The vertical singlet–triplet gap of formaldehyde oxide, by partitioning

Formaldehyde oxide, H₂COO, has a symmetric H₂C–O unit in the yz plane, with z pointing from C to O, and O′ turned about z by τ from the +y side. It has C–H = 1.09 Å, C–O = 1.26 Å, O–O′ = 1.32 Å, ∠HCO = 117°, ∠COO′ = 120° and τ = 0°. Ĥ is the Coulomb Hamiltonian of 18 electrons (6 more are frozen) in 11 orbitals: 4a′² 5a′² 6a′² 7a′² 8a′² 1a″² 9a′² 10a′² 2a″² of Hartree–Fock (RHF) in cc-pVDZ, and the lowest 2 of the 5 virtual combinations closest to the STO-3G space. Its rounded integrals define a finite-basis problem, not the continuum one. Energies are in mEh, with totals counted from E(RHF) = −188.565 Eh. The Fock levels are 4a′ −1573 (62% on O), 5a′ −1200 (52% on O′), 6a′ −912 (38% on C), 7a′ −767 (38% on O), 8a′ −711 (30% on O′), 1a″ −670 (65% on O), 9a′ −577 (37% on O), 10a′ −408 (89% on O′), 2a″ −375 (76% on O′), 3a″ 139 (62% on C) and 11a′ 467 (50% on O′). Percentages are uncertified weights of orbitals on sets of like atoms and, below, of vectors in excitations i → a of the RHF determinant (only the largest are listed). The active orbitals are then relaxed to minimize the mean energy of the two states below (CASSCF), and keep their names.

Bound G = E(triplet) − E(singlet) between the lowest states of each spin in these orbitals (labels in Cs), from growing sets of perturbatively selected configurations. Bounds are rounded outwards. Widths are taken from the printed bounds; other table entries, intermediate steps and diagnostics use unrounded values.

As an exception, the bounds on G come from the printed bounds on the two energies. The Ritz bound U is rounded up.

Each set starts from the heaviest configuration in its spin's lowest state, as found by an untimed diagonalization. The kept configurations give a Ritz bound U, with residual r. Replacing Ĥ's block among the others by anything smaller gives a lower bound, as a small Schur complement. Two choices are a flat floor q, and a scaled diagonal U + κ(D − U), with D each configuration's mean energy. The best q and κ are found from that whole block, and proved by Cholesky factorizations. For small r, the scaled bound is usually about U − e₂/κ, where e₂ = Σr²/(D − U) is the second-order correction.

The singlet (642 ¹A′ states) starts from RHF's occupations. Its largest second-order terms are 14.2 (1a″² → 3a″²), 12.3 (2a″² → 3a″²) and 8.65 (8a′ 1a″ → 3a″ 11a′). With a residual norm of 356.10 and q = 54, the flat bound is 35.76 − √(18.24² + 356.10²) ≈ −320.9.
kept | ms | U | ‖r‖ | q | flat bound | e₂ | κ | scaled bound | state that limits κ
1 | 100 | 17.6 | 356 | 54 | −320.9 | 100 | 0.09 | −275.4 | 64% 2a″ → 3a″
5 | 100 | −29.9 | 337 | 273 | −264.5 | 72.0 | 0.40 | −189.4 | 48% 10a′² → 3a″²
18 | 94 | −72.0 | 237 | 277 | −218.3 | 29.0 | 0.43 | −145.8 | 48% 10a′² → 3a″²
53 | 94 | −92.9 | 136 | 314 | −149.2 | 8.57 | 0.44 | −116.7 | 48% 10a′² → 3a″²
131 | 120 | −100.8 | 57.4 | 354 | −110.2 | 1.34 | 0.46 | −104.1 | 53% 10a′² → 3a″²
290 | 200 | −102.15 | 14.7 | 686 | −102.48 | 0.0793 | 0.63 | −102.30 | 35% 9a′ 10a′² → 3a″² 11a′
With 131 kept, the scaled bound is 1.9 under the uncertified −102.231, and the flat one 8.0. Plain U − e₂ is no bound: with 1 kept it gives −82.4, above that −102.231.

The triplet (741 ³A′ states) starts from 2a″ → 3a″. Its largest second-order terms are 38.2 (9a′ 2a″ → 3a″ 11a′), 23.5 (8a′ 2a″ → 3a″ 11a′) and 10.2 (1a″ → 3a″). With a residual norm of 387.07 and q = 206, the flat bound is 140.66 − √(65.34² + 387.07²) ≈ −251.9.
kept | ms | U | ‖r‖ | q | flat bound | e₂ | κ | scaled bound | state that limits κ
1 | 150 | 75.4 | 387 | 206 | −251.9 | 147 | 0.32 | −168.8 | 58% 10a′ → 11a′
5 | 160 | 38.7 | 341 | 206 | −230.4 | 87.1 | 0.36 | −135.2 | 54% 10a′ → 11a′
20 | 200 | 2.3 | 264 | 208 | −185.2 | 43.1 | 0.41 | −90.5 | 49% 10a′ → 11a′
59 | 160 | −30.6 | 125 | 242 | −85.1 | 7.99 | 0.49 | −47.2 | 49% 10a′ → 11a′
150 | 170 | −38.25 | 32.6 | 266 | −86.89 | 0.466 | 0.51 | −39.24 | 45% 9a′ 10a′ → 3a″²
333 | 330 | −38.725 | 5.04 | 734 | −38.763 | 0.0103 | 0.66 | −38.744 | 35% 8a′ 10a′² → 3a″² 11a′
With 150 kept, the scaled bound is 0.50 under the uncertified −38.736, and the flat one 48. Plain U − e₂ is no bound: with 59 kept it gives −38.59, above that −38.736. Ignoring the signs outside the kept 150, as Gershgorin's discs do, would cut κ from 0.51 to −0.70.

Factorizations show that no other symmetry of either spin in this space falls below its bound. Row by row, with the better lower bound, G lies in [−186.4, 350.8], [−105.3, 228.1], [−18.5, 148.1], [45.7, 86.1], [61.56, 65.85] and [63.406, 63.575]. The last is [1.7253, 1.7300] eV, with a width of 0.27% of the uncertified |G| = 63.49 mEh. In this space the singlet is lower, as row 4 is the first to show.

Varying C–O, with new orbitals and about 45% kept:
C–O | singlet | energy | triplet | energy | G
1.10 Å | ¹A′, 85% RHF's occupations | [−51.40, −51.25] | ³A′, 89% 2a″ → 3a″ | [58.531, 58.550] | [109.781, 109.950]
1.26 Å | ¹A′, 76% RHF's occupations | [−102.30, −102.15] | ³A′, 90% 2a″ → 3a″ | [−38.744, −38.725] | [63.406, 63.575]
1.70 Å | ¹A′, 57% RHF's occupations | [−18.31, −18.12] | ³A′, 91% 2a″ → 3a″ | [−3.016, −2.982] | [15.104, 15.328]
2.00 Å | ¹A′, 49% RHF's occupations | [14.47, 14.68] | ³A′, 74% 2a″ → 3a″ | [22.791, 22.844] | [8.111, 8.374]

So G falls at each step from 1.10 Å to 2.00 Å.